Delsarte–Yudin and Cohn–Woo three-point bounds for 57 particles on the sphere S⁷ with the image-screened repulsion 1/r − 1/√(r² + 1.44)

N = 57 classical particles lie on the unit sphere in ℝ⁸, and r is the chord between two. The energy E sums 1/r − 1/√(r² + 1.44) over all 1596 pairs, and E₀ is its minimum.

Bounds are rounded outwards (lower ones down, upper ones up). The percentages that pairs and triples leave or close come from the printed bounds, and shares of the slack are rounded so that they add up.

Write 1/r − 1/√(r² + 1.44) as f(t), with t = x·y = 1 − r²/2. The zonal polynomials of S⁷ are P₁ = t, P₂ = (8t² − 1)/7, P₃ = (10t³ − 3t)/7, P₄ = (40t⁴ − 20t² + 1)/21, P₅ = (56t⁵ − 40t³ + 5t)/21, … By the addition theorem, each structure factor S_k = 1 + (2/57) Σ_pairs P_k(t) is a sum of squares. For h = Σ c_k P_k,
E = 1624.5 c₀ − 28.5 h(1) + Σ_pairs (f − h) + 28.5 Σ_(k≥1) c_k S_k,
so E₀ ≥ 1624.5 c₀ − 28.5 h(1) if h ≤ f and c₁, c₂, … ≥ 0.

Where should h touch f? The uniform moments are ⟨t^j⟩ = 0, 1/8, 0, 3/80, 0, … If S₁ to S_m vanished, a particle's 56 partners would have Σ t^j = 57⟨t^j⟩ − 1 = −1, 49/8, −1, 91/80, −1, … up to j = m. Rule m, the Gauss or Radau quadrature for these sums, puts w partners at each root t of a polynomial. As f's derivatives are nonnegative, its Hermite interpolant there is an h ≤ f. Each has c_k ≥ 0, and proves E₀ ≥ 28.5 Σ w f. The last column is the rule's own 1 + Σ w P_(m+1)(t), which no real configuration can make negative. All entries are calculated from the unrounded t and w.
m | polynomial | t (w) | f(t) | lower bound | S_(m+1)
1 | 56t + 1 | −0.018 (56) | 0.1645 | 262.5 | −7.0
2 | (t + 1)(440t − 41) | −1 (5.69), 0.093 (50.31) | 0.07125, 0.1882 | 281.3 | −6.6
3 | 384t² + 56t − 41 | −0.408 (23.4), 0.262 (32.6) | 0.1112, 0.2375 | 294.80 | −0.64
4 | (t + 1)(410t² + 30t − 41) | −1 (0.55), −0.355 (25.25), 0.282 (30.2) | 0.07125, 0.1166, 0.2447 | 295.664 | 0.97
At m = 5, 130t³ + 280t² + 17t − 28 has a root outside (−1, 1). Rule 4 has S₆ = 2.8, S₇ = 0.082, S₈ = 0.88, S₉ = 0.64, S₁₀ = 1.8, and nothing negative up to k = 18, so by duality those degrees add nothing.

For an explicit h of degree 4, round the nodes to −1, −0.4, −0.4, 0.3, 0.3 (doubled where h is tangent). Calculated unrounded and shown to 6 decimals, f's divided differences are
order 0: 0.071254, 0.111971, 0.111971, 0.251763, 0.251763
order 1: 0.067863, 0.098895, 0.199703, 0.394741
order 2: 0.05172, 0.144011, 0.278626
order 3: 0.070993, 0.192307
order 4: 0.093319
h = 0.071254 + 0.067863(t + 1) + 0.05172(t + 1)(t + 0.4) + 0.070993(t + 1)(t + 0.4)² + 0.093319(t + 1)(t + 0.4)²(t − 0.3)
= 0.166684 + 0.19648t + 0.218701t² + 0.210971t³ + 0.093319t⁴
= 0.197521 + 0.259771 P₁ + 0.232191 P₂ + 0.14768 P₃ + 0.048992 P₄.
Here f − h = (t + 1)(t + 0.4)²(t − 0.3)² f⁽⁵⁾(ξ)/120 ≥ 0, h(1) = 0.886155 and E₀ ≥ 295.61.

Could real particles follow rule 4? Call its shells A, B, C. The polynomials ℓ_a = Σ ℓ_ak P_k that are 1 on shell a and 0 on the others are 0.0302 + 0.0885 P₁ + 1.0583 P₂, 0.3817 − 1.7488 P₁ − 2.1305 P₂, 0.5881 + 1.6603 P₁ + 1.0722 P₂. Sums of their products would be uniform averages, so a pair in shell c, at t, would carry 57 Σ ℓ_ak ℓ_bk P_k(t)/n_k − ℓ_a(1)δ_bc − ℓ_b(1)δ_ac triangles with the other sides a and b, where n_k = 1, 8, 35 counts harmonics. The table uses the unrounded t and ℓ, and takes each triangle on one of its sides.
ab on c | Gram determinant | count
AA on A | −4 | −0.534
AB on A | −1.836 | 1.586
AC on A | −0.516 | −1.506
BB on A | −0.504 | −6.096
BC on A | −0.005 | 29.762
CC on A | −0.318 | 1.945
BB on B | 0.533 | 7.573
BC on B | 0.74 | 16.812
CC on B | 0.659 | 12.745
CC on C | 0.807 | 18.509
The count is negative for AA on A, AC on A and BB on A. The count is positive, although a negative determinant forbids the triangle, for AB on A, BC on A and CC on A.

For three distinct particles x, y, z let u = x·y, v = x·z, p = y·z − uv and q = (1 − u²)(1 − v²). The zonal polynomials of the azimuths about x become Q₀ = 1, Q₁ = p, Q₂ = (7p² − q)/6, Q₃ = (3p³ − pq)/2, Q₄ = (33p⁴ − 18p²q + q²)/16, Q₅ = (143p⁵ − 110p³q + 15pq²)/48, … Averaged over triples, M_k[i, j] = 55⟨u^i v^j Q_k⟩ + ⟨u^(i+j) (1 − u²)^k⟩ is positive semidefinite, by the same addition theorem, and the Gram determinant requires q ≥ p². A semidefinite program adds this up to total degree D, and interval arithmetic verifies its bound.
D | moments | nearest shells t (w) with w > 0.06, uncertified | lower bound | seconds
8 | 40 | −1 (0.5), −0.82 (0.2), −0.35 (25.2), 0.28 (30.1) | 295.736 | 0.7
10 | 66 | −1 (0.2), −0.85 (0.7), −0.36 (22.7), −0.18 (2.9), 0.29 (29.5) | 295.822 | 1.6
12 | 101 | …, −0.86 (0.2), −0.56 (3.6), −0.31 (22.3), 0.11 (1.5), 0.29 (28.1) | 295.878 | 5.1
14 | 146 | …, −0.59 (2.5), −0.34 (21.4), −0.12 (2.2), 0.15 (3.2), 0.3 (26.3) | 295.913 | 16
16 | 203 | …, −0.41 (4.7), −0.3 (18.4), 0.08 (1.1), 0.25 (11.1), 0.31 (17.7) | 295.919 | 49

The best of 1000 numerical descents has, numerically, 19 kinds of site, with t from −0.97 to 0.400. Its verified energy gives 295.919 ≤ E₀ ≤ 296.253. Random positions average 325.79, so the correlation energy (the amount that the upper bound saves) is 29.54. Pairs alone leave 2.0% of the correlation energy. Triples close 12.2% of that at D = 8, 26.8% at D = 10, 36.3% at D = 12, 42.3% at D = 14 and 43.3% at D = 16, leaving 1.1%.

At D = 10 the gain over pairs (uncertified) falls to 83% without M₀, 18% without M₁, 42% without M₂ and 33% without M₃. It stays above 95% without any one of q ≥ p², M₄ and M₅. At D = 16, S₁ to S₆ are 0, 0.00041, 0, 0.047, 1.1, 2.4 in the relaxed optimum (where 0 means under 10⁻⁴) and 6.6×10⁻⁸, 0.00064, 0.0034, 0.056, 1.4, 1.8 in the trial. On the trial, the certificate's slack comes from penalized triangles (42%), M₃ (30%), M₂ (11%), M₄ (11%) and smaller terms (6%). No pair's slack can exceed the gap, so interval bounds on it show that a ground state has every r ≥ 0.27.